A biaxial molecular magnet of spin 12 in a tilted field: bounds from sums of squares

A giant spin has the anisotropy D S_z² + E′(S_x² − S_y²), with D = −1 and E′ = 0.2, so that z is its easy axis and x its hard one. The Zeeman field is (20, 0, 12). On the 25 states of S = 12, with [S_x, S_y] = iS_z,
H = 0.2 S_x² − 0.2 S_y² − S_z² − 20 S_x − 12 S_z.
Bound the lowest eigenvalue E.

Bounds are rounded outwards (lower ones down, upper ones up). Gaps and percentages come from the printed numbers, unless stated otherwise.

A coherent state along the unit vector n has ⟨S_x²⟩ = 138 n_x² + 6, so ⟨H⟩ = 27.6 n_x² − 27.6 n_y² − 138 n_z² − 240 n_x − 144 n_z − 6. At n = (0.484, 0, √0.765744), E ≤ −347.3769. At the unrounded minimum the curvatures of ⟨H⟩/S are 32.114 and 34.846, so harmonic fluctuations would lower its −347.37700 by (√34.846 − √32.114)²/4, to −347.39094 (uncertified). With m the projection on the unrounded best n, the states m = 11 and 10 lie 33.5 and 65.8 above m = 12, and |⟨12|H|10⟩| ≈ 0.987. Mixing m ≥ 10 gives E ≤ −347.39187 and m ≥ 8 gives E ≤ −347.39202.

Berezin–Lieb. H is an integral over coherent-state projectors, which resolve the identity, of a function found by S_x → 13 n_x and S_x² → 13·13.5 n_x² − 6.5. So E is at least that function's minimum on the sphere. The function is 35.1 n_x² − 35.1 n_y² − 175.5 n_z² − 260 n_x − 156 n_z + 6.5. Adding 262.197 (n² − 1) and completing squares, E ≥ 6.5 − 262.197 − 130²/297.297 − 78²/86.697 ≥ −382.7180.

Real squares. Adding 1.541 times the Casimir S_x² + S_y² + S_z² = 156 gives H + 240.396 = 1.741 S_x² + 1.341 S_y² + 0.541 S_z² − 20 S_x − 12 S_z. Completing each square, E ≥ −240.396 − 10²/1.741 − 6²/0.541 ≥ −364.3777. Equality would need the sharp values S_x ≈ 5.74, S_y = 0 and S_z ≈ 11.1, against ΔS_x ΔS_y ≥ |⟨S_z⟩|/2 ≈ 5.55.

Complex squares are positive too, and bring in the commutators:
A = 1.70333 S_x + 1.42701 iS_y − 9.883525, A†A = 2.9013330889 S_x² + 2.0363575401 S_y² − 33.6698092765 S_x − 2.4306689433 S_z + 97.684066425625,
B = 0.50333 S_z − 0.23295 iS_y − 5.286495, B†B = 0.0542657025 S_y² + 0.2533410889 S_z² − 0.1172507235 S_x − 5.3217030567 S_z + 27.947029385025.
With 1.50333 times the Casimir,
H + 234.51948 = 1.70333 S_x² + 1.30333 S_y² + 0.50333 S_z² − 20 S_x − 12 S_z = A†A/1.70333 + B†B/0.50333 + r S_y² − 9.883525²/1.70333 − 5.286495²/0.50333,
where r = 1.30333 − 1.42701²/1.70333 − 0.23295²/0.50333 ≈ 1.1×10⁻⁶ > 0. So E ≥ −234.51948 − 9.883525²/1.70333 − 5.286495²/0.50333 ≥ −347.39263.

Diagonalization gives E ≤ −347.392028, which is about 0.0150 below the best coherent state's −347.37700. Gaps are shares of that 0.0150. The ground state's unrounded moments give ⟨A†A/1.70333⟩ ≈ 7.7×10⁻⁵, ⟨B†B/0.50333⟩ ≈ 0.00051 and ⟨r S_y²⟩ ≈ 6.6×10⁻⁶. The harmonic estimate is too high by 7.3%. The best sums of squares of polynomials of degree d in the spin give these bounds, beside the (uncertified) moments of their dual solutions. Each row has its own certificate, which isn't printed, so d = 1 can beat the rounded squares above.
d | operators | E ≥ | gap | ⟨S_x²⟩ | ⟨S_y²⟩ | ⟨S_z²⟩ | ⟨S_x⟩ | ⟨S_z⟩ | time
1 | 4 | −347.392620 | 3.9% | 38.07 | 6.27 | 111.66 | 5.80 | 10.50 | 20 ms
2 | 9 | −347.392029 | 0.0067% | 38.08 | 6.26 | 111.66 | 5.80 | 10.50 | 50 ms
exact | – | −347.392029 | – | 38.08 | 6.26 | 111.66 | 5.80 | 10.50 | –

For other spins, with the linear terms multiplied by S/12, the energy, that scale and each method's gap are below. The row S = 12 uses the figures above, and the others unrounded ones.
S | E ≤ | scale | Berezin–Lieb | real squares | d = 1 | d = 2
6 | −87.2832 | 0.00580 | 312555% | 144758% | 8.0% | ≤0.01%
12 | −347.3920 | 0.0150 | 235506% | 113238% | 3.9% | 0.0067%
24 | −1386.2109 | 0.0336 | 207714% | 101805% | 2.0% | ≤0.01%
48 | −5538.2483 | 0.0707 | 196009% | 97002% | 0.97% | ≤0.01%